Onsager's bound with moving nuclei: one of charge 1 and mass 1/2, with two of charge −1

In the 3D continuum and in atomic units, one particle of mass 1/2 and charge 1 and two of mass 1 and charge −1 interact by Coulomb forces alone. No exchange symmetry is imposed. Bound E, the bottom of the spectrum at zero total momentum.

Final and intermediate bounds are rounded outwards (lower ones down, upper ones up), with their coefficients rounded in the safe direction. Gaps come from the printed bounds.

1. Equal shares. Drop the repulsions, and let each particle split its kinetic energy equally among its attractive pairs. Each of the 2 pairs is a hydrogen atom, ak² − 1/r ≥ −1/(4a), where k is conjugate to r and a = 1/2 + 1/2 = 1. So E ≥ −2/4 = −0.5.

2. Tuned shares. Write the momenta as Q for the positive particle and −Q/2 + vⱼ for the negative ones, where Σ vⱼ = 0. Let S′ = Σ vⱼ². The commutators of rᵢⱼ with −vⱼ and Q are 1/2 and 1 times the canonical one. The kinetic energy is S′/2 + 5Q²/4. Since (1/2)·0.618 + 0.691 = 1, k = −0.618vⱼ + 0.691Q is conjugate to rᵢⱼ, and Σ k² ≤ 0.38193S′ + 0.95497Q². With a = 1.30, aΣ k² is at most the kinetic energy, term by term, so E ≥ −2/(4·1.30) = −5/13 ≥ −0.3847.

3. Onsager's argument. Split 1/r = w + s with s = δ/(e^(δr) − 1). At wavenumber cδ, w's Fourier transform is proportional to 1/c² − Σ 2n/(n² + c²)², which is positive (Mathieu). So Σ qᵢqⱼw ≥ 0 with i = j included, and w(0) = δ/2. The w terms of all pairs are at least −(1 + 2)δ/4. Of the s terms keep only the attractions, with the last step's a and Hulthén's ak² − s ≥ −(1 − aδ)²/(4a):
E ≥ −2(1 − 1.30δ)²/(4·1.30) − 3δ/4 ≥ −0.3847 + δ/4 − 0.65δ². At δ = 0.19, E ≥ −0.3607.

4. A trial state. Form an atom, with one particle far away. In a product of e^(−ζr) about a nucleus, the recoil's cross terms vanish, and the reduced mass is 1/3.
With one particle attached, the energy 3ζ²/2 − ζ is −1/6 at ζ = 1/3.
So E ≤ −1/6 ≤ −0.1666.

Result: −0.3607 ≤ E ≤ −0.1666. Relative to the trial state's total binding, 0.1666, the gaps are 200% (equal shares), 131% (tuned shares) and 117% (Onsager).

Second case. One particle of mass 1 and charge 1 and two of mass 1 and charge −1 interact by Coulomb forces alone.

1. Equal shares. Each of the 2 pairs is a hydrogen atom, ak² − 1/r ≥ −1/(4a), where k is conjugate to r and a = 1/4 + 1/2 = 3/4. So E ≥ −2/(4·(3/4)) = −2/3 ≥ −0.6667.

2. Tuned shares. The kinetic energy is S′/2 + 3Q²/4. Since (1/2)·0.732 + 0.634 = 1, k = −0.732vⱼ + 0.634Q is conjugate to rᵢⱼ, and Σ k² ≤ 0.53583S′ + 0.80392Q². With a = 0.932, aΣ k² is at most the kinetic energy, term by term, so E ≥ −2/(4·0.932) = −125/233 ≥ −0.5365.

3. Onsager's argument. The w terms of all pairs are at least −(1 + 2)δ/4. Of the s terms keep only the attractions, with the last step's a and Hulthén's ak² − s ≥ −(1 − aδ)²/(4a):
E ≥ −2(1 − 0.932δ)²/(4·0.932) − 3δ/4 ≥ −0.5365 + δ/4 − 0.466δ². At δ = 0.27, E ≥ −0.5030.

4. A trial state. Form an atom, with one particle far away. In a product of e^(−ζr) about a nucleus, the recoil's cross terms vanish, and the reduced mass is 1/2.
With one particle attached, the energy ζ² − ζ is −1/4 at ζ = 1/2.
So E ≤ −1/4 = −0.25.

Result: −0.5030 ≤ E ≤ −0.25. Relative to the trial state's total binding, 0.25, the gaps are 167% (equal shares), 115% (tuned shares) and 101% (Onsager).

Third case. One particle of mass 2 and charge 1 and two of mass 1 and charge −1 interact by Coulomb forces alone.

1. Equal shares. Each of the 2 pairs is a hydrogen atom, ak² − 1/r ≥ −1/(4a), where k is conjugate to r and a = 1/8 + 1/2 = 5/8. So E ≥ −2/(4·(5/8)) = −0.8.

2. Tuned shares. The kinetic energy is S′/2 + Q²/2. Since (1/2)·0.828 + 0.586 = 1, k = −0.828vⱼ + 0.586Q is conjugate to rᵢⱼ, and Σ k² ≤ 0.68559S′ + 0.68680Q². With a = 0.728, aΣ k² is at most the kinetic energy, term by term, so E ≥ −2/(4·0.728) = −125/182 ≥ −0.687.

3. Onsager's argument. The w terms of all pairs are at least −(1 + 2)δ/4. Of the s terms keep only the attractions, with the last step's a and Hulthén's ak² − s ≥ −(1 − aδ)²/(4a):
E ≥ −2(1 − 0.728δ)²/(4·0.728) − 3δ/4 ≥ −0.687 + δ/4 − 0.364δ². At δ = 0.34, E ≥ −0.645.

4. A trial state. Form an atom, with one particle far away. In a product of e^(−ζr) about a nucleus, the recoil's cross terms vanish, and the reduced mass is 2/3.
With one particle attached, the energy 3ζ²/4 − ζ is −1/3 at ζ = 2/3.
So E ≤ −1/3 ≤ −0.333.

Result: −0.645 ≤ E ≤ −0.333. Relative to the trial state's total binding, 0.333, the gaps are 140% (equal shares), 106% (tuned shares) and 93.7% (Onsager).

Fourth case. One particle of mass 10 and charge 1 and two of mass 1 and charge −1 interact by Coulomb forces alone.

1. Equal shares. Each of the 2 pairs is a hydrogen atom, ak² − 1/r ≥ −1/(4a), where k is conjugate to r and a = 1/40 + 1/2 = 0.525. So E ≥ −2/(4·0.525) = −20/21 ≥ −0.953.

2. Tuned shares. The kinetic energy is S′/2 + 0.3Q². Since (1/2)·0.954 + 0.523 = 1, k = −0.954vⱼ + 0.523Q is conjugate to rᵢⱼ, and Σ k² ≤ 0.91012S′ + 0.54706Q². With a = 0.548, aΣ k² is at most the kinetic energy, term by term, so E ≥ −2/(4·0.548) = −125/137 ≥ −0.913.

3. Onsager's argument. The w terms of all pairs are at least −(1 + 2)δ/4. Of the s terms keep only the attractions, with the last step's a and Hulthén's ak² − s ≥ −(1 − aδ)²/(4a):
E ≥ −2(1 − 0.548δ)²/(4·0.548) − 3δ/4 ≥ −0.913 + δ/4 − 0.274δ². At δ = 0.46, E ≥ −0.856.

4. A trial state. Form an atom, with one particle far away. In a product of e^(−ζr) about a nucleus, the recoil's cross terms vanish, and the reduced mass is 10/11.
With one particle attached, the energy 0.55ζ² − ζ is −5/11 at ζ = 10/11.
So E ≤ −5/11 ≤ −0.454.

Result: −0.856 ≤ E ≤ −0.454. Relative to the trial state's total binding, 0.454, the gaps are 110% (equal shares), 101% (tuned shares) and 88.5% (Onsager).